Chiral two-photon Rabi model: lowest level of a sector

A doublet (σz = ±1, σ₊ = σ₋† = |↑⟩⟨↓|) couples to untruncated oscillators a and b. In units of a's quantum,
H = a†a + b†b + σz + 0.4(a²σ₊ + a†²σ₋) + 0.4(b†²σ₊ + b²σ₋).
Enclose the lowest energy E among the states that H connects to |0,0,↓⟩ (no quanta in a, none in b).

Bounds are rounded outwards (lower ones down, upper ones up). Gaps, misses and percentage errors come from the printed numbers.

a²σ₊ annihilates |0,0,↓⟩, and b†²σ₊ and a†²σ₋ alternately generate |0,0,↓⟩, |0,2,↑⟩, |2,2,↓⟩, |2,4,↑⟩, |4,4,↓⟩, …. In this chain d(n) = ⟨n|H|n⟩ and β(n) = ⟨n−1|H|n⟩², counting sites from 0.
|2j,2j,↓⟩: d(2j) = 2j + 2j − 1 = 4j − 1, β(2j) = 0.16(2j)(2j−1).
|2j,2j+2,↑⟩: d(2j+1) = 2j + (2j+2) + 1 = 4j + 3, β(2j+1) = 0.16(2j+2)(2j+1).
Thus d = −1, 3, 3, 7, 7, 11, 11, 15, … and β = 0, 0.32, 0.32, 1.92, 1.92, 4.8, 4.8, 8.96, ….

For any weight q > 0, a link can lower the energy by at most qψ(n)² + (β/q)ψ(n−1)², by a completed square. So H ≥ diag R, with R(n) = d(n) − q(n) − β(n+1)/q(n+1) and q(0) = 0. The weights q(2j) = 1.6(2j) and q(2j+1) = 1.6(2j+2) give
R(2j) = 4j − 1 − 1.6(2j) − 0.1(2j+1) = 0.6j − 1.1,
R(2j+1) = 4j + 3 − 1.6(2j+2) − 0.1(2j+1) = 0.6j − 0.3.
So R = −1.1, −0.3, −0.5, 0.3, 0.1, … and E ≥ R(0) = −1.1.

Now keep sites 0 to 3 exact. Beyond site 3, R(n) ≥ R(4) = 0.1 ≥ x = −1.0802, so there the pivots of H − x, eliminated inwards by p(n) = d(n) − x − β(n+1)/p(n+1), are at least q(n). From q(4) = 6.4, rounding down:
p(3): 8.0802 − 1.92/6.4 → 7.7802
p(2): 4.0802 − 1.92/7.7802 → 3.8334
p(1): 4.0802 − 0.32/3.8334 → 3.9967
p(0): 0.0802 − 0.32/3.9967 → 0.0001
All are positive, so E ≥ −1.0802. The state ψ = (50, −7, 1) has Σψ² = 2550 and Σdψ² = −2500 + 147 + 3 = −2350, and the links subtract 2(350√0.32 + 7√0.32) ≥ 403.89, so ⟨H⟩ ≤ (−2350 − 403.89)/2550 ≤ −1.0799.

The coupling lowers the level by S = d(0) − E ≈ 0.0801. Each row is a separate certificate, whose pivots keep more digits than the worked ones.
last site kept | lower (pivots) | upper (chain cut there) | gap/S | time
1 | −1.0804 | −1.0784 | 0.025 | 3 ms
2 | −1.08010 | −1.07996 | 0.0017 | 3 ms
3 | −1.0800683 | −1.0800643 | 5.0e-5 | 4 ms
4 | −1.08006766 | −1.08006744 | 2.7e-6 | 3 ms
5 | −1.0800676123 | −1.0800676047 | 9.5e-8 | 3 ms

The bound −1.1 misses by 25% of S, of which 80% is ⟨R⟩ − R(0) and 20% the dropped squares. Uncertified, ⟨a†a⟩ ≈ 8.83e-4, ⟨b†b⟩ ≈ 0.0402 and ⟨σz⟩ ≈ −0.961.

Second-order perturbation theory about site 0 gives −1 − 0.32/4 ≈ −1.080000, which is too high by 0.084% of S. Fourth order adds (0.32/4²)(0.32/4 − 0.32/4) ≈ 0, and the sum, −1.080000, is too high by 0.084% of S.

With the couplings scaled by λ, new round weights, and the miss and S taken from each row's upper bound:
λ | bound from the least R | E | its miss/S
0.25 | −1.00625 | [−1.00501, −1.00500] | 25%
0.5 | −1.02500 | [−1.02001, −1.02000] | 25%
1.5 | −1.2250 | [−1.1809, −1.1808] | 24%
2 | −1.4000 | [−1.3256, −1.3255] | 23%